Raising a lower bound a few operators at a time: 8 electrons in 7 orbitals of diaminocarbene with its N1–C and C–N3 bonds stretched to 1.80 Å

Diaminocarbene (CH₄N₂, SMILES N[C]N, with its heavy atoms numbered from the left), with its N1–C and C–N3 bonds stretched from 1.33 to 1.80 Å. We keep 8 electrons in 7 localized RHF/cc-pVDZ orbitals, and freeze the other 16. Filled in the mean field: 1 = σ(N1–C), 2 = σ(C–N3), 3 = p(N1), 4 = p(N3). Empty: 5 = p(C), 6 = σ*(N1–C), 7 = σ*(C–N3).

Let a_p and b_p remove an up and a down electron from orbital p, and E_pq = a_p†a_q + b_p†b_q. Then H = Σ h_pq E_pq + ½ Σ (pq|rs) (E_pq E_rs − δ_qr E_ps) is defined by these rounded integrals, with h_pq = h_qp and (pq|rs) = (qp|rs) = (rs|pq). Any others are set to zero. That can drop small repulsion integrals, apart from their mean field, which we add to h. With that and the rounding, this H is only a model of the active space. Energies are in millihartree.
h11 = −3304, h22 = −3304, h33 = −2766, h44 = −2766, h55 = −2621, h66 = −2749, h77 = −2749, h12 = −52, h16 = −92, h17 = −41, h26 = 41, h27 = 92, h34 = −4, h35 = 12, h45 = 12, h67 = 101
(11|11) = 637, (11|22) = 308, (11|33) = 504, (11|44) = 225, (11|55) = 406, (11|66) = 569, (11|77) = 356, (22|22) = 637, (22|33) = 225, (22|44) = 504, (22|55) = 406, (22|66) = 356, (22|77) = 569, (33|33) = 591, (33|44) = 183, (33|55) = 308, (33|66) = 444, (33|77) = 249, (44|44) = 591, (44|55) = 308, (44|66) = 249, (44|77) = 444, (55|55) = 544, (55|66) = 473, (55|77) = 473, (66|66) = 588, (66|77) = 426, (77|77) = 588
(12|12) = 7, (13|13) = 46, (15|15) = 14, (16|16) = 166, (17|17) = 12, (24|24) = 46, (25|25) = 14, (26|26) = 12, (27|27) = 166, (35|35) = 47, (36|36) = 20, (45|45) = 47, (47|47) = 20, (56|56) = 27, (57|57) = 27, (67|67) = 25
(11|12) = 6, (11|16) = 73, (11|17) = −5, (11|26) = −22, (11|27) = 76, (11|35) = −29, (11|45) = 44, (11|67) = −12, (22|12) = 6, (22|16) = −76, (22|17) = 22, (22|26) = 5, (22|27) = −73, (22|35) = 44, (22|45) = −29, (22|67) = −12, (33|16) = 133, (33|17) = −10, (33|26) = −16, (33|27) = 39, (33|34) = −8, (33|35) = −92, (33|45) = 29, (33|67) = −11, (44|16) = −39, (44|17) = 16, (44|26) = 10, (44|27) = −133, (44|34) = −8, (44|35) = 29, (44|45) = −92, (44|67) = −11, (55|12) = 8, (55|16) = −94, (55|27) = 94, (55|34) = 15, (55|35) = 59, (55|45) = 59, (55|67) = 10, (66|12) = 7, (66|16) = −4, (66|26) = −15, (66|27) = 102, (66|34) = 7, (66|45) = 55, (77|12) = 7, (77|16) = −102, (77|17) = 15, (77|27) = 4, (77|34) = 7, (77|35) = 55
(12|16) = −11, (12|17) = 8, (12|26) = −8, (12|27) = 11, (12|35) = 4, (12|45) = 4, (12|67) = −10, (13|24) = 4, (13|36) = 22, (13|56) = −19, (13|57) = 4, (14|56) = −4, (15|36) = −10, (15|56) = −15, (15|57) = 4, (16|17) = −11, (16|27) = −36, (16|34) = −11, (16|35) = −69, (16|45) = −15, (16|67) = −8, (17|26) = −9, (17|35) = 4, (17|67) = −15, (23|57) = 4, (24|47) = −22, (24|56) = −4, (24|57) = 19, (25|47) = 10, (25|56) = −4, (25|57) = 15, (26|27) = −11, (26|45) = −4, (26|67) = 15, (27|34) = 11, (27|35) = 15, (27|45) = 69, (27|67) = 8, (34|35) = 7, (34|45) = 7, (35|45) = 9, (35|67) = 5, (37|57) = 6, (45|67) = 5, (46|56) = 6, (56|57) = −5

E₀ is the lowest energy of this finite-basis H for 8 electrons with total spin 0. ⟨H⟩ is linear in the moments γ_pq = ⟨E_pq⟩ and Γ(pq|rs) = ⟨E_pq E_rs⟩ − δ_qr γ_ps, the spin-free one- and two-electron reduced density matrices (RDMs). As H is real, we can take the state to be real, with γ_pq = γ_qp and Γ(pq|rs) = Γ(rs|pq) = Γ(qp|sr). Minimizing ⟨H⟩ over all values of the moments that meet a chosen set of necessary conditions is a semidefinite program, and gives a lower bound (the variational 2-RDM method, or bootstrap).

Our operators are the excitations E_pq, the triplet excitations M_pq = √6 b_p†a_q, the singlet pairs S_pq = b_q a_p + b_p a_q, the triplet pairs T_pq = √6 a_q a_p, the hole pairs S† and T†, and c_p = √2 a_p and c†. The square roots only clear fractions. Averaging a state over all directions of its spin leaves γ and Γ unchanged, so we always do so, for trial states too. Then γ and Γ determine the averages of our operators' products. Normal ordering gives
⟨E_pq†E_rs⟩ = δ_pr γ_qs + Γ(qp|rs)
⟨M_pq†M_rs⟩ = 3δ_pr γ_qs − Γ(qp|rs) − 2Γ(qs|rp)
⟨S_pq†S_rs⟩ = Γ(pr|qs) + Γ(ps|qr)
⟨T_pq†T_rs⟩ = Γ(pr|qs) − Γ(ps|qr)
For holes, add 2δ_pq w_rs + 2δ_rs w_pq − δ_ps w_rq − δ_rq w_ps to each Γ(pq|rs), where w = δ − γ.

The N-representability conditions that we impose are:
- Sum rules, two for the number of electrons and one for the total spin: Σ γ_pp = 8, Σ_r Γ(pq|rr) = 7γ_pq and Σ_r Γ(pr|rq) = −2γ_pq.
- Box bounds: 0 ≤ γ_pp ≤ 2, 0 ≤ Γ(pp|qq) ≤ 4, and any other γ is within ±1 and Γ within ±2.
- ⟨A†A⟩ ≥ 0 for each single operator A above.
- The square O†O has ⟨O†O⟩ ≥ 0 for every real combination O of the operators in a chosen basis, so that their moment matrix ⟨A†B⟩ is positive semidefinite. It has a block for each type of operator, and the constant 1 counts as type E. Complete blocks give the P (S, T), Q (S†, T†) and G (E, M) conditions.

This H is small enough to diagonalize, so we do that first. To make a trial state, we take the main kets of the exact lowest state, and optimize and round their amplitudes. This trial state, which we don't normalize, gives an upper bound. In its kets, pq creates the singlet pair a_p†b_q† + a_q†b_p†, and pp creates a_p†b_p†.
ψ = 500|11 22 33 44⟩ − 63|11 33 44 77⟩ − 63|22 33 44 66⟩ + 41|11 22 33 45⟩ + 41|11 22 35 44⟩ − 33|11 22 33 55⟩ − 33|11 22 44 55⟩ − 29|11 27 33 45⟩ + 29|16 22 35 44⟩ − 9|11 22 33 77⟩ − 9|11 22 44 66⟩ + 9|11 27 33 55⟩ − 9|16 22 44 55⟩ + 8|11 24 33 57⟩ + 8|11 33 45 77⟩ − 8|13 22 44 56⟩ + 8|22 35 44 66⟩ + 8|33 44 66 77⟩ − 6|12 33 44 67⟩ + 5|11 22 34 55⟩ − 5|11 33 44 55⟩ + 5|11 33 44 67⟩ − 5|11 35 44 77⟩ − 5|22 33 44 55⟩ + 5|22 33 44 67⟩ − 5|22 33 45 66⟩ + 4|11 44 55 77⟩ − 4|16 35 44 77⟩ + 4|22 33 55 66⟩ + 4|27 33 45 66⟩ + 3|11 26 33 45⟩ − 3|11 27 35 44⟩ + 3|16 22 33 45⟩ + 3|16 27 33 44⟩ − 3|17 22 35 44⟩ − 2|11 26 35 44⟩ + 2|11 27 34 55⟩ − 2|11 34 55 77⟩ + 2|11 35 44 67⟩ − 2|16 22 34 55⟩ + 2|16 27 34 55⟩ + 2|17 22 33 45⟩ + 2|22 33 45 67⟩ − 2|22 34 55 66⟩
Its energy is U ≈ −14312.649, and its correlation energy, counted from its first ket, is 87. The orbitals hold 1.95, 1.95, 1.96, 1.96, 0.08, 0.05 and 0.05 electrons. By the gap we mean U minus the lower bound, and by a gain or loss a rise or fall of the lower bound. We also solve with complete blocks beforehand, and use that bound and E₀ to judge our progress and decide when to stop.

We start from 67 operators, and add 16 by a quick search that, after each solve, takes the candidate with the highest estimated gain per operator. That gives this basis:
Complete blocks: c, c†
Block E: 1, E11, E12, E16, E17, E22, E26, E27, E33, E34, E35, E44, E45, E53, E54, E55, E61, E66, E72, E76, E77
Block M: M11, M16, M17, M22, M26, M27, M33, M35, M44, M45, M53, M55, M61, M66, M72, M76, M77
Block S: S11, S16, S22, S27, S33, S35, S44, S45, S55, S66, S67, S77
Block S†: S11†, S16†, S22†, S27†, S33†, S35†, S44†, S55†, S66†, S77†
Block T: T16, T27, T35
Block T†: T14†, T16†, T23†, T27†, T35†, T45†
The bound is then −14451.4.

At each step we look for single operators or small groups that would rule out the current minimizer, and shortlist them, mainly by cheap estimates that use ψ. We try each candidate by solving again, and keep the one that raises the bound most per operator. Those that we show or work through are picked afterwards: the winner, and a sample that favours large gains and violations. Choices are made before rounding, and ties or very near ties are broken arbitrarily. Gains, losses and computed bounds follow from the rounded gaps, so a very small gain or loss shows as zero. Moments, matrix entries, weights and other diagnostics are each rounded from unrounded values, so they can disagree in the last digits, or show as zero when small. Numbers are computed in floating point unless they are called proved. Proved bounds are rounded outwards, and the windows between them come from the printed numbers, as do percentages. By the minimizer we mean the optimal moments, taken near their analytic centre if they aren't unique.

The dual solution is a certificate: it writes ⟨H⟩ as the bound plus nonnegative terms, such as weighted squares. A term's slack is its value in ψ, so the slacks add up to the gap and show where the bound, or ψ, falls short. In a tight certificate, an operator's square can therefore have a large weight only if the operator nearly annihilates ψ. A certificate's split into squares isn't unique, so squares that we quote in different places can come from different splits. In tables, O combines the new operators, and perhaps some already in the basis, so that its square has a negative average at the minimizer.

Step 1. The gap is 138.8. We try 31 candidates, and show 7.
The off-diagonal moments that lower the minimizer's energy most, relative to ψ, are Γ(33|35) = 0.27 (0.15 in ψ; coefficient −184 in ⟨H⟩, counting every term with this moment), Γ(16|22) = 0.17 (0.05 in ψ; coefficient −152 in ⟨H⟩) and Γ(16|55) = 0.12 (0.03 in ψ; coefficient −188 in ⟨H⟩).
add | O | ⟨O†O⟩ | in ψ | gain
E15, E57 | E15 + E57 | −3.9 | 0.05 | 15.7
M15, M37, M57 | M15 − 0.8 M57 − 0.6 M37 | −14 | 0.1 | 23.4
M15, M57 | M15 − M57 | −12 | 0.2 | 15.7
S17 | S17 + S55 | −7.7 | 0.09 | 16.1
S26 | S26 − S55 | −7.7 | 0.09 | 18.9
S17† | S17† + 0.7 S55† | −3.9 | 1.9 | 19.3
S26† | S26† − 0.7 S55† | −3.9 | 1.9 | 20.9
We keep S26†, which puts a singlet pair into σ(C–N3) and σ*(N1–C). Since S26† puts an electron into the nearly full σ(C–N3), it nearly annihilates ψ, and its square averages to only 0.048 there. The new certificate has S26† in the square of S26† + 0.92 S16† − 0.26 S27† − 0.06 S55† + …, with weight 33, and its cross terms with S26† supply all of the coefficient −8 of Γ(25|65) in ⟨H⟩.

Step 2. The gap is 117.9. We try 30 candidates, and show 8.
The minimizer has Γ(15|75) = −2 (0.00 in ψ; coefficient 8 in ⟨H⟩), Γ(11|77) = 0.08, Γ(17|71) = −0.03 and Γ(55|55) = 0.13. For O = S17 + S55,
⟨O†O⟩ = [Γ(11|77) + Γ(17|71)] + 2Γ(55|55) + 4Γ(15|75) = 0.05 + 0.26 − 8.00 = −7.69, against 0.09 in ψ.
Adding S17 would constrain Γ(15|75) and Γ(13|75), whose box-bound terms have slack 16 + 16 = 32. It gains 16.1.
Other candidates:
add | O | ⟨O†O⟩ | in ψ | gain
E13, E42 | E13 + E42 | −3.8 | 0.08 | 15.2
E13, E57 | E13 + E57 | −3.9 | 0.09 | 15.7
M15, M57 | M15 − M57 | −12 | 0.2 | 15.7
M21 | M22 + 0.9 M21 | −0.31 | 0.17 | 1.3
M43 | M43 − 0.7 M27 − 0.7 M35 + 0.2 M53 | −0.38 | 0.19 | 0.2
S17† | S17† + 0.7 S55† | −3.9 | 1.9 | 18.8
T26† | T26† − T45† | −3.9 | 0.15 | 3.8
We keep S17†, which puts a singlet pair into σ(N1–C) and σ*(C–N3). Since S17† puts an electron into the nearly full σ(N1–C), it nearly annihilates ψ, and its square averages to only 0.048 there. The new certificate has S17† in the square of S27† + 0.93 S17† − 0.8 S26† + 0.11 S55† + …, with weight 20, and its cross terms with S17† supply all of the coefficient 8 of Γ(15|75) in ⟨H⟩.

Step 3. The gap is 99.1. We try 30 candidates, and show 8.
(a) The minimizer has Γ(15|73) = 2 (0.00 in ψ; coefficient 0 in ⟨H⟩), Γ(13|75) = −2 (0.00 in ψ; coefficient 8 in ⟨H⟩), Γ(11|77) = 0.10, Γ(17|71) = −0.02, Γ(33|55) = 0.27 and Γ(35|53) = −0.01. For O = T17 + T35,
⟨O†O⟩ = [Γ(11|77) − Γ(17|71)] + [Γ(33|55) − Γ(35|53)] + 2[Γ(13|75) − Γ(15|73)] = 0.12 + 0.28 − 8.00 = −7.60, against 0.27 in ψ.
Adding T17 would constrain Γ(15|73) and Γ(13|75), whose box-bound terms have slack 11 + 5 = 16. It gains 16.3.
(b) The minimizer has Γ(15|73) = 2 (0.00 in ψ; coefficient 0 in ⟨H⟩) and Γ(13|75) = −2 (0.00 in ψ; coefficient 8 in ⟨H⟩). For A = T17† and B = T35†,
⟨A†A⟩ = 6 − 3γ11 − 3γ77 + Γ(11|77) − Γ(17|71) = 0.16
⟨A†B⟩ = Γ(13|75) − Γ(15|73) = −4, ⟨B†B⟩ = 6 − 3γ33 − 3γ55 + Γ(33|55) − Γ(35|53) = 0
So O = A + B has ⟨O†O⟩ = −7.8, against 0.15 in ψ.
Adding T17† would constrain Γ(15|73) and Γ(13|75), whose box-bound terms have slack 11 + 5 = 16. It gains 16.9.
(c) The minimizer has Γ(34|43) = −1.73 (−1.92 in ψ; coefficient 0 in ⟨H⟩) and Γ(55|55) = 0.12 (0.02 in ψ). For A = M55, B = M21, C = M33 and D = M44,
⟨A†A⟩ = 3γ55 − 3Γ(55|55) = 0.35
⟨A†B⟩ = −Γ(12|55) − 2Γ(15|52) = 0.152, ⟨B†B⟩ = 3γ11 − 2Γ(11|22) − Γ(12|21) = 0.16
⟨A†C⟩ = −Γ(33|55) − 2Γ(35|53) = −0.248, ⟨B†C⟩ = −Γ(12|33) − 2Γ(13|32) = 0.05, ⟨C†C⟩ = 3γ33 − 3Γ(33|33) = 0.32
⟨A†D⟩ = −Γ(44|55) − 2Γ(45|54) = −0.13, ⟨B†D⟩ = −Γ(12|44) − 2Γ(14|42) = 0.02, ⟨C†D⟩ = −Γ(33|44) − 2Γ(34|43) = −0.08, ⟨D†D⟩ = 3γ44 − 3Γ(44|44) = 0.27
So O = A − 0.9B + 0.9C + 0.6D has ⟨O†O⟩ = −0.23, against 0.14 in ψ.
Adding M21 gains 0.3.
Gains from other candidates: E13 and E42 → 15.1; E67 → 6.6; M54 → 1.7; S17 → 0.3; S24 and S57 → 5.3.
We keep T17†, which puts a triplet pair into σ(N1–C) and σ*(C–N3).

Step 4. The gap is 82.2. We try 31 candidates, and show 14.
Terms with most slack, taking at most one from each block: 8.0(2 + Γ(13|24)) has 16; 8.0(2 − Γ(24|65)) has 16; the square of E16 − 0.99 E55 − 0.77 E27 + 1.74 + … with weight 73 has 11.
(a) The minimizer has Γ(13|24) = −2 (0.00 in ψ; coefficient 8 in ⟨H⟩), Γ(24|65) = 2 (0.00 in ψ; coefficient −8 in ⟨H⟩), γ11 = 1.90, γ44 = 1.88, γ66 = 0.11, Γ(13|31) = −1.76, Γ(13|56) = 0.15, Γ(24|42) = −1.80 and Γ(56|65) = −0.06. For O = E24 + 0.7 E31 − 0.7 E56,
⟨O†O⟩ = [γ44 + Γ(24|42)] + 0.49[γ11 + Γ(13|31)] + 0.49[γ66 + Γ(56|65)] + 1.4Γ(13|24) − 1.4Γ(24|65) − 0.98Γ(13|56) = 0.08 + 0.07 + 0.02 − 2.80 − 2.80 − 0.15 = −5.58, against 0.06 in ψ.
Adding E24, E31 and E56 gains 33.1, though none of them helps alone.
(b) The minimizer has Γ(24|65) = 2 (0.00 in ψ; coefficient −8 in ⟨H⟩). For A = M25 and B = M46,
⟨A†A⟩ = 3γ55 − 2Γ(22|55) − Γ(25|52) = 0.06
⟨A†B⟩ = −2Γ(24|65) − Γ(25|64) = −4, ⟨B†B⟩ = 3γ66 − 2Γ(44|66) − Γ(46|64) = 0
So O = A + B has ⟨O†O⟩ = −7.9, against 0.04 in ψ.
Adding M25 and M46 gains 8.0, though neither helps alone.
(c) The minimizer has Γ(12|35) = −0.108 (0.00 in ψ; coefficient 8 in ⟨H⟩), γ11 = 1.898 (1.95 in ψ), Γ(12|76) = 0.063 (0.02 in ψ; coefficient −20 in ⟨H⟩), γ55 = 0.24, Γ(12|21) = −1.883, Γ(35|53) = −0.02, Γ(35|67) = 0.02 and Γ(67|76) = −0.05. For O = E21 − 0.5 E76 + 0.4 E35,
⟨O†O⟩ = [γ11 + Γ(12|21)] + 0.25[γ66 + Γ(67|76)] + 0.16[γ55 + Γ(35|53)] − Γ(12|76) + 0.8Γ(12|35) − 0.4Γ(35|67) = 0.015 + 0.015 + 0.035 − 0.063 − 0.086 − 0.008 = −0.092, against 0.057 in ψ.
Adding E21 gains 2.9.
Gains from other candidates: E13 and E42 → 15.2; E24 and E31 → 15.2; E43 → 5.4; M43 → 0.2; S17 → 0.2; S24 and S57 → 5.2; S13† and S56† → 6.3; S34† → 0.5; S45† → 3.1; T26† → 2.9; T47† → 0.0.
We keep E24, E31 and E56.

If a square averages to −v at the minimizer, forcing it up to zero should raise the bound by about kv²/2, where k is its stiffness. A new operator often gains more than that, since it allows other squares too. One extra solve gives the stiffness of every square: 1/k = gᵀ(∇²Φ)⁻¹g, where g is the gradient of that average with respect to the independent moments, and Φ = −μ Σ log det is the interior-point solver's barrier, summed over the blocks and scalar inequalities, at the central path's point with μ = gap/200. These estimates can be a poor guide, so we leave them out at steps where box bounds account for much of the gap, and out of a step's table, or its set of worked examples, if that has an estimate far above the gap.

Step 5. The gap is 49.1. We try 30 candidates, and show 7.
Terms with most slack: the square of E55 − 0.97 E16 + 0.83 E27 − 1.54 + … with weight 66 has 11; the square of M45 + 0.44 M44 + 0.25 M33 + 0.15 M35 + … with weight 40 has 5; the square of S26† − 0.99 S17† + 0.9 S16† − 0.79 S27† + … with weight 12 has 3.5.
Off the diagonal, the energy is lowered most by Γ(33|35) = 0.27 (0.15 in ψ; coefficient −184 in ⟨H⟩), Γ(16|22) = 0.19 (0.05 in ψ; coefficient −152 in ⟨H⟩), Γ(44|45) = 0.24 (0.15 in ψ; coefficient −184 in ⟨H⟩) and Γ(16|35) = 0.35 (0.24 in ψ; coefficient −138 in ⟨H⟩).
The minimizer has Γ(11|67) = −0.108 (−0.01 in ψ; coefficient −24 in ⟨H⟩), Γ(16|71) = 0.047 (0.00 in ψ; coefficient −22 in ⟨H⟩), Γ(11|66) = 0.07, Γ(11|77) = 0.11, Γ(16|61) = 0.01 and Γ(17|71) = −0.03. For O = T16 + 0.8 T17,
⟨O†O⟩ = [Γ(11|66) − Γ(16|61)] + 0.64[Γ(11|77) − Γ(17|71)] + 1.6[Γ(11|67) − Γ(16|71)] = 0.060 + 0.090 − 0.248 = −0.098, against 0.081 in ψ.
Adding T17 would give the enlarged matrix the lowest eigenvalue −0.092, whose eigenvector's square has stiffness 190, which suggests a gain of 0.8. It gains 1.4.
Other candidates:
add | lowest eigenvector of the enlarged matrix | eigenvalue −v | eigenvector's square in ψ | k | kv²/2 | gain
E43 | 0.7 E43 + 0.5 E27 − 0.5 E16 + 0.1 E55 + … | −0.36 | 0.023 | 19 | 1.2 | 5.5
E67 | 0.7 E67 + 0.6 E45 − 0.2 E12 + 0.2 E66 + … | −0.16 | 0.027 | 62 | 0.8 | 6.4
M62 | 0.5 M27 − 0.4 M35 − 0.3 M26 + 0.1 M62 + … | −0.10 | 0.14 | 6.2 | <0.1 | 1.6
M67 | 0.6 M67 − 0.5 M45 + 0.3 M55 − 0.2 M44 + … | −0.26 | 0.11 | 0.082 | <0.1 | 1.4
S24, S57 | S57 + 0.3 S24 | −0.19 | 0.089 | 240 | 4.3 | 5.0
S45† | 0.7 S45† − 0.5 S22† + 0.3 S33† − 0.3 S11† + … | −0.42 | 0.021 | 3.4 | 0.3 | 2.9
We keep E67, which moves an electron from σ*(C–N3) to σ*(N1–C).

Step 6. The gap is 42.7. We try 31 candidates, and show 11.
Slack in each block or other part of the certificate, leaving out any that rounds to zero: single operators 2.1, E 20.1, M 10.9, S 3.8, S† 5.2, T† 0.6.
(a) The minimizer has Γ(27|34) = −0.32 (0.00 in ψ; coefficient 22 in ⟨H⟩), γ33 = 1.85, γ77 = 0.08, Γ(27|72) = 0.02 and Γ(34|43) = −1.71. For O = E27 + 0.9 E43,
⟨O†O⟩ = [γ77 + Γ(27|72)] + 0.81[γ33 + Γ(34|43)] + 1.8Γ(27|34) = 0.10 + 0.11 − 0.58 = −0.37, against 0.10 in ψ.
Adding E43 would give eigenvalue −0.35 and stiffness 29, so we expect 1.8. It gains 5.6.
(b) The minimizer has Γ(24|25) = 0.16 (0.00 in ψ; coefficient 0 in ⟨H⟩), γ22 = 1.92, γ44 = 1.89, γ55 = 0.24, Γ(22|22) = 1.90, Γ(44|55) = 0.29 and Γ(45|54) = −0.10. For O = S45† − 0.9 S22†,
⟨O†O⟩ = [2 − γ44 − γ55 + Γ(44|55) + Γ(45|54)] + 0.81[4 − 4γ22 + 2Γ(22|22)] − 3.6Γ(24|25) = 0.06 + 0.10 − 0.58 = −0.42, against 0.11 in ψ.
Adding S45† would give eigenvalue −0.41 and stiffness 2.7, so we expect 0.2. It gains 3.0.
(c) The minimizer has Γ(56|75) = 0.11 (0.00 in ψ; coefficient −10 in ⟨H⟩) and Γ(55|67) = −0.05 (0.00 in ψ; coefficient 20 in ⟨H⟩). For A = T56, B = T57 and C = T25,
⟨A†A⟩ = Γ(55|66) − Γ(56|65) = 0.03
⟨A†B⟩ = Γ(55|67) − Γ(56|75) = −0.16, ⟨B†B⟩ = Γ(55|77) − Γ(57|75) = 0.10
⟨A†C⟩ = Γ(25|56) − Γ(26|55) = 0.09, ⟨B†C⟩ = Γ(25|57) − Γ(27|55) = 0.08, ⟨C†C⟩ = Γ(22|55) − Γ(25|52) = 0.65
So O = A + 0.8B − 0.2C has ⟨O†O⟩ = −0.20, against 0.029 in ψ.
Adding T25, T56 and T57 would give eigenvalue −0.11 and stiffness 46, so we expect 0.3. They gain 0.5, though none of them helps alone.
Gains from other candidates: E57 → 0.6; M15, M36 and M41 → 0.3; M43 → 0.3; M67 → 0.6; S17 → 0.3; S24 and S57 → 4.5; S34† → 0.2; S67† → 0.4.
We keep E43, which moves an electron from p(N1) to p(N3).

Step 7. The gap is 37.1. We try 31 candidates.
As a check, we then solve for each operator not yet in block E, with these gains: E13 → 0.0; E14 → 0.0; E15 → 0.0; E21 → 2.9; E23 → 0.0; E25 → 0.0; E32 → 0.0; E36 → 0.2; E37 → 0.0; E41 → 0.0; E42 → 0.1; E46 → 0.0; E47 → 0.0; E51 → 1.2; E52 → 0.0; E57 → 0.4; E62 → 1.0; E63 → 0.0; E64 → 0.0; E65 → 0.1; E71 → 0.8; E73 → 0.0; E74 → 0.0; E75 → 0.1.
And for each not yet in block T†: T12† → 0.0; T13† → 0.0; T15† → 0.0; T24† → 0.0; T25† → 0.0; T26† → 0.7; T34† → 0.2; T36† → 0.0; T37† → 0.0; T46† → 0.0; T47† → 0.0; T56† → 0.0; T57† → 0.0; T67† → 0.0.
The best of these is also the best of our candidates. We keep E21, which moves an electron from σ(N1–C) to σ(C–N3). The new certificate has E21 in the square of E22 + 0.9 E77 − 0.36 E21 − 2.08 + …, with weight 76.

Step 8. The gap is 34.2. We try 29 candidates, and show 10.
Terms with most slack: the square of E27 − 0.93 E16 + 0.78 E55 − 0.74 + … with weight 120 has 5; the square of M45 + 0.39 M44 − 0.15 M72 − 0.1 M66 + … with weight 41 has 5.
Off the diagonal, the energy is lowered most by Γ(33|35) = 0.27 (0.15 in ψ; coefficient −184 in ⟨H⟩), Γ(16|22) = 0.17 (0.05 in ψ; coefficient −152 in ⟨H⟩) and Γ(16|35) = 0.36 (0.24 in ψ; coefficient −138 in ⟨H⟩).
add | eigenvector | −v | in ψ | k | kv²/2 | gain
E42 | 0.7 E56 − 0.6 E31 − 0.4 E42 + 0.1 E24 | −0.028 | 0.014 | 270 | 0.1 | 0.3
E42, E57 | 0.6 E57 + 0.5 E42 − 0.4 E56 + 0.4 E31 + … | −0.11 | 0.012 | 150 | 0.9 | 2.9
E57 | 0.6 E57 − 0.6 E56 + 0.5 E31 + 0.2 E24 | −0.043 | 0.026 | 200 | 0.2 | 0.4
M54 | 0.8 M27 + 0.3 M45 − 0.2 M17 − 0.2 M54 + … | −0.14 | 0.14 | 2.3 | <0.1 | 2.2
S26 | 0.7 S26 − 0.6 S55 + 0.2 S45 − 0.1 S66 + … | −0.21 | 0.045 | 1.0 | <0.1 | 0.3
S45† | 0.7 S45† − 0.5 S22† − 0.5 S11† + 0.2 S27† + … | −0.31 | 0.021 | 2.2 | 0.1 | 2.1
S67† | 0.8 S22† + 0.5 S11† − 0.2 S17† − 0.1 S67† + … | −0.038 | 0.037 | 320 | 0.2 | 0.3
T15, T56, T57 | 0.7 T56 + 0.6 T57 + 0.2 T15 | −0.12 | 0.016 | 54 | 0.4 | 0.5
T24† | 0.8 T24† − 0.6 T23† + 0.2 T14† | −0.079 | 0.013 | 0.12 | <0.1 | 0.0
T34† | 0.7 T35† + 0.5 T45† + 0.5 T34† + 0.04 T17† + … | −0.013 | 0.0026 | 19 | <0.1 | 0.1
We keep M54, which moves an electron from p(N3) to p(C) and flips its spin.

Step 9. The gap is 32.0. We try 29 candidates, and show 9.
Slack by part: single operators 2.5, E 13.6, M 7.3, S 3.5, S† 4.4, T† 0.7.
(a) The minimizer has Γ(24|25) = 0.146 (0.00 in ψ; coefficient 0 in ⟨H⟩), γ22 = 1.920, γ44 = 1.90, γ55 = 0.19, Γ(22|22) = 1.89, Γ(44|55) = 0.23 and Γ(45|54) = −0.04. For O = S22† − S45†,
⟨O†O⟩ = [4 − 4γ22 + 2Γ(22|22)] + [2 − γ44 − γ55 + Γ(44|55) + Γ(45|54)] − 4Γ(24|25) = 0.10 + 0.10 − 0.58 = −0.38, against 0.12 in ψ.
Adding S45† would give eigenvalue −0.34 and stiffness 2.8, so we expect 0.2. It gains 2.9.
(b) The minimizer has Γ(15|75) = −0.093 (0.00 in ψ; coefficient 8 in ⟨H⟩), Γ(11|77) = 0.12, Γ(17|71) = −0.06 and Γ(55|55) = 0.06. For O = S17 + 0.8 S55,
⟨O†O⟩ = [Γ(11|77) + Γ(17|71)] + 1.28Γ(55|55) + 3.2Γ(15|75) = 0.060 + 0.077 − 0.298 = −0.161, against 0.074 in ψ.
Adding S17 would give eigenvalue −0.13 and stiffness 1.8, so we expect less than 0.1. It gains 0.3.
(c) The minimizer has Γ(15|36) = 0.07 (−0.08 in ψ; coefficient −20 in ⟨H⟩), Γ(16|35) = 0.36 (0.24 in ψ; coefficient −138 in ⟨H⟩), Γ(11|33) = 3.63, Γ(13|31) = −1.81, Γ(55|66) = 0.01 and Γ(56|65) = −0.01. For O = S56 − 0.2 S13,
⟨O†O⟩ = [Γ(55|66) + Γ(56|65)] + 0.04[Γ(11|33) + Γ(13|31)] − 0.4[Γ(15|36) + Γ(16|35)] = 0.000 + 0.073 − 0.172 = −0.099, against 0.029 in ψ.
Adding S13 and S56 would give eigenvalue −0.10 and stiffness 390, so we expect 2.0. They gain 1.8, though neither helps alone.
Gains from other candidates: E62 → 1.2; E75 → 0.1; M12 → 0.3; M25, M42 and M56 → 0.5; S26 → 0.4; S67† → 0.2.
We keep S45†, which puts a singlet pair into p(N3) and p(C).

Step 10. The gap is 29.07. We try 30 candidates, and show 7.
(a) The minimizer has Γ(22|44) = 3.68 (3.84 in ψ) and Γ(25|47) = −0.12 (0.08 in ψ; coefficient 20 in ⟨H⟩). For A = S24† and B = S57†,
⟨A†A⟩ = 2 − γ22 − γ44 + Γ(22|44) + Γ(24|42) = 0
⟨A†B⟩ = Γ(25|47) + Γ(27|45) = −0.44, ⟨B†B⟩ = 2 − γ55 − γ77 + Γ(55|77) + Γ(57|75) = 1.76
So O = A + 0.2B has ⟨O†O⟩ = −0.11, against 0.026 in ψ.
Adding S24† and S57† would give eigenvalue −0.10 and stiffness 770, so we expect 3.9. They gain 4.49, though neither helps alone.
(b) The minimizer has Γ(24|57) = −0.102 (−0.03 in ψ; coefficient 38 in ⟨H⟩), Γ(13|24) = −0.051 (0.00 in ψ; coefficient 8 in ⟨H⟩), γ44 = 1.919 (1.96 in ψ), γ11 = 1.92, γ55 = 0.157, Γ(13|31) = −1.83, Γ(13|75) = −0.002, Γ(24|42) = −1.841 and Γ(57|75) = −0.058. For O = E24 + 0.8 E75 + 0.5 E31,
⟨O†O⟩ = [γ44 + Γ(24|42)] + 0.64[γ55 + Γ(57|75)] + 0.25[γ11 + Γ(13|31)] + 1.6Γ(24|57) + Γ(13|24) + 0.8Γ(13|75) = 0.078 + 0.063 + 0.023 − 0.163 − 0.051 − 0.002 = −0.052, against 0.052 in ψ.
Adding E75 would give eigenvalue −0.029 and stiffness 110, so we expect 0.05. It gains 0.10.
Gains from other candidates: E36 → 0.24; E42 and E57 → 1.44; E62 → 1.16; M67 → 0.64; S26 → 0.29.
We keep S24† and S57†. To see why S24† and S57† go together, note that S24†|11 27 33 45⟩ = S57†|11 22 33 44⟩ and S24†|11 24 33 57⟩ = −2 S57†|11 22 33 44⟩. In ψ, |11 27 33 45⟩, |11 24 33 57⟩ and |11 22 33 44⟩ have amplitudes −29, 8 and 500, so they cancel in S24† + 0.09 S57†. Its square averages to 0.0019 in ψ, against 0.016 for S24† alone. The new certificate has S57† in the square of S24† + 0.14 S57†, with weight 81, and its cross terms with S57† supply 23 of the coefficient 138 of Γ(27|45) in ⟨H⟩.

Step 11. The gap is 24.58. We try 30 candidates, and show 8.
Terms with most slack: the square of E16 − 0.87 E55 − 0.84 E27 + 1.48 + … with weight 128 has 4.1; the square of S26† − 0.91 S17† + 0.66 S16† − 0.64 S27† + … with weight 10 has 2.7; the square of M16 − 0.59 M27 + 0.36 M55 − 0.24 M22 + … with weight 41 has 2.2.
Off the diagonal, the energy is lowered most by Γ(33|35) = 0.24 (0.15 in ψ; coefficient −184 in ⟨H⟩), Γ(16|35) = 0.35 (0.24 in ψ; coefficient −138 in ⟨H⟩) and Γ(16|22) = 0.13 (0.05 in ψ; coefficient −152 in ⟨H⟩).
add | eigenvector | −v | in ψ | k | kv²/2 | gain
E13 | 0.7 E31 − 0.6 E56 + 0.3 E24 + 0.3 E13 | −0.0045 | 0.016 | 1200 | 0.01 | 0.09
E51 | 0.7 E31 − 0.6 E56 + 0.1 E24 + 0.1 E51 | −0.027 | 0.0095 | 58 | 0.02 | 1.06
M15, M36 | 0.7 M15 + 0.7 M36 | −0.082 | 0.025 | 160 | 0.54 | 0.55
M62 | 0.7 M45 + 0.5 M27 − 0.3 M26 + 0.09 M62 + … | −0.044 | 0.082 | 96 | 0.09 | 0.44
M67 | 0.7 M35 + 0.7 M67 − 0.09 M77 + 0.09 M55 + … | −0.53 | 0.079 | 1.6 | 0.22 | 0.81
S13, S56 | S56 − 0.2 S13 | −0.071 | 0.030 | 420 | 1.1 | 1.08
S26 | 0.7 S55 − 0.7 S26 − 0.06 S35 + 0.06 S44 + … | −0.23 | 0.036 | 11 | 0.29 | 0.35
S67† | 0.7 S22† + 0.6 S11† − 0.2 S17† − 0.1 S67† + … | −0.030 | 0.028 | 480 | 0.22 | 0.36
We keep E51, which moves an electron from σ(N1–C) to p(C).

Step 12. The gap is 23.52. We try 31 candidates, and show 12.
(a) The minimizer has Γ(36|75) = 0.37 (0.00 in ψ; coefficient 0 in ⟨H⟩), γ55 = 0.13, γ77 = 0.08, Γ(33|55) = 0.17, Γ(35|53) = 0.00, Γ(35|76) = 0.00, Γ(66|77) = 0.04 and Γ(67|76) = −0.01. For O = M35 + 0.9 M67,
⟨O†O⟩ = [3γ55 − 2Γ(33|55) − Γ(35|53)] + 0.81[3γ77 − 2Γ(66|77) − Γ(67|76)] − 1.8[Γ(35|76) + 2Γ(36|75)] = 0.05 + 0.14 − 1.33 = −1.14, against 0.15 in ψ.
Adding M67 would give eigenvalue −0.67 and stiffness 1.3, so we expect 0.29. It gains 0.97.
(b) The minimizer has Γ(22|22) = 1.900 (1.931 in ψ) and Γ(26|27) = 0.09 (0.02 in ψ; coefficient −22 in ⟨H⟩). For A = S22†, B = S33†, C = S77† and D = S67†,
⟨A†A⟩ = 4 − 4γ22 + 2Γ(22|22) = 0.073
⟨A†B⟩ = 2Γ(23|23) = 0.004, ⟨B†B⟩ = 4 − 4γ33 + 2Γ(33|33) = 0.028
⟨A†C⟩ = 2Γ(27|27) = −0.490, ⟨B†C⟩ = 2Γ(37|37) = 0.05, ⟨C†C⟩ = 4 − 4γ77 + 2Γ(77|77) = 3.78
⟨A†D⟩ = 2Γ(26|27) = 0.177, ⟨B†D⟩ = 2Γ(36|37) = −0.04, ⟨C†D⟩ = −2γ67 + 2Γ(67|77) = 0.01, ⟨D†D⟩ = 2 − γ66 − γ77 + Γ(66|77) + Γ(67|76) = 1.87
So O = A − 0.4B + 0.13C − 0.1D has ⟨O†O⟩ = −0.015, against 0.020 in ψ.
Adding S67† would give eigenvalue −0.033 and stiffness 470, so we expect 0.26. It gains 0.43.
Gains from other candidates: E57 → 0.42; E62 → 0.97; E75 → 0.18; M71 → 0.37; S13 and S56 → 0.44; S24 and S57 → 0.77; S26 → 0.34; T15, T56 and T57 → 0.53; T12† → 0.04; T24† → 0.00.
We keep M67, which moves an electron from σ*(C–N3) to σ*(N1–C) and flips its spin.

Step 13. The gap is 22.55. We try 30 candidates, and show 6.
Slack by part: single operators 1.9, E 10.0, M 3.6, S 1.3, S† 5.1, T† 0.7.
Gains from some candidates: E13 → 0.21; E57 → 0.19; E62 → 0.77; M36 and M51 → 0.85; S26 → 0.38; S12† → 0.13.
A larger group can help where its members can't. So when progress is slow, we may also add many of a block's operators at once, and repeatedly drop those that the certificate needs least. Of the groups along the way that are small enough for one step (never over 14) and keep over 15% of the gain that the pruning starts with, we take the one that gains most per operator. Blocks that are hardly violated or lack fewer than four operators are left out. A dash means that the operators added gain too little to be worth pruning, or that pruning left no such group.
block | lowest eigenvalue if complete | missing operators | gain from all | group left by pruning | its gain | per operator
E | −0.37 | 22 | 8.53 | E15, E25, E36, E42, E47, E52, E57, E62, E71 | 6.73 | 0.75
M | −0.81 | 30 | 7.13 | M36, M51, M62, M71 | 1.75 | 0.44
S | −0.33 | 16 | 3.40 | S13, S15, S17, S24, S25, S26, S56, S57 | 3.20 | 0.40
S† | −0.37 | 13 | 5.60 | S13†, S56† | 2.33 | 1.17
T | −0.10 | 18 | 0.51 | – | – | –
T† | −0.38 | 14 | 2.81 | T13†, T24†, T25†, T26†, T47†, T56†, T57† | 2.23 | 0.32
We keep S13† and S56†.

Step 14. The gap is 20.22. We try 30 candidates, and show 9.
add | eigenvector | −v | in ψ | k | kv²/2 | gain
E13 | 0.8 E24 + 0.5 E13 − 0.2 E51 + 0.1 E31 + … | −0.032 | 0.10 | 74 | 0.04 | 0.15
E62 | 0.5 E27 − 0.4 E35 + 0.4 E45 − 0.08 E62 + … | −0.013 | 0.018 | 1700 | 0.14 | 0.89
M21 | 0.4 M21 + 0.4 M44 − 0.4 M11 − 0.3 M66 + … | −0.050 | 0.042 | 0.84 | <0.01 | 0.26
S24, S25, S57 | 0.9 S57 + 0.3 S25 + 0.1 S24 | −0.033 | 0.0084 | 680 | 0.37 | 0.51
S26 | 0.7 S55 − 0.7 S26 + 0.05 S44 + 0.05 S33 + … | −0.26 | 0.029 | 12 | 0.41 | 0.46
S12† | 0.7 S12† − 0.7 S45† − 0.07 S27† + 0.07 S11† + … | −0.37 | 0.019 | 0.050 | <0.01 | 0.14
S67† | 0.7 S22† + 0.6 S11† − 0.1 S33† − 0.1 S67† + … | −0.030 | 0.025 | 660 | 0.30 | 0.53
T12† | 0.7 T45† + 0.7 T12† − 0.05 T17† + … | −0.37 | 0.004 | 0.051 | <0.01 | 0.01
T24† | 0.7 T24† + 0.5 T14† − 0.5 T23† | −0.043 | 0.012 | 0.072 | <0.01 | 0.00
We keep E62, which moves an electron from σ(C–N3) to σ*(N1–C).

With 18 operators added, the bound is −14331.98 and the gap is 19.33. We stop here to keep the program small.

To judge what completing one block would gain, we can add up kv²/2 over the negative eigenvectors that it would have at the last minimizer:
block | lowest eigenvalue | Σ kv²/2 | gain
E | −0.37 | 0.21 | 6.98
M | −0.85 | 0.03 | 4.86
S | −0.35 | 0.35 | 3.07
S† | −0.37 | <0.01 | 2.87
T | −0.068 | 0.04 | 0.21
T† | −0.38 | <0.01 | 2.73
Completing every block, which gives all of P, Q and G, would leave a gap of 6.92. Adding the T1 and T2 conditions as well, ⟨O†O + OO†⟩ ≥ 0 for every cubic O, would leave 1.806.

The sum-of-squares certificate for the conditions that we chose, rounded to rational numbers and verified in exact arithmetic, proves E₀ ≥ −14331.99. These are some of its main squares:
weight | operator | slack
297 | E27 − 0.47 E44 − 0.33 E22 + 1.34 + … | 2.0
292 | E16 − 0.69 E77 − 0.62 E22 + 2.56 + … | 2.0
147 | E22 + 0.84 E77 + 0.36 E44 − 2.74 + … | 1.0
59 | M27 − 0.28 M77 + 0.23 M44 − 0.16 M45 + … | 0.8
53 | E11 + 0.86 E66 − 0.42 E44 − 1.14 + … | 0.5
51 | M16 + 0.33 M66 − 0.27 M33 − 0.13 M61 + … | 0.6
The sum E22 + E77 counts the electrons in σ(C–N3) and σ*(C–N3) together, and that number fluctuates much less than its parts: its variance is 0.0024 in ψ, against 0.080 for E77 alone.

With the trial state, we have proved −14331.99 ≤ E₀ ≤ −14312.64, a window of 19.35, or 22% of ψ's correlation energy. Our earlier diagonalization gave E₀ ≈ −14313.91, so the lower bound is off by 18.08 and the upper by 1.27.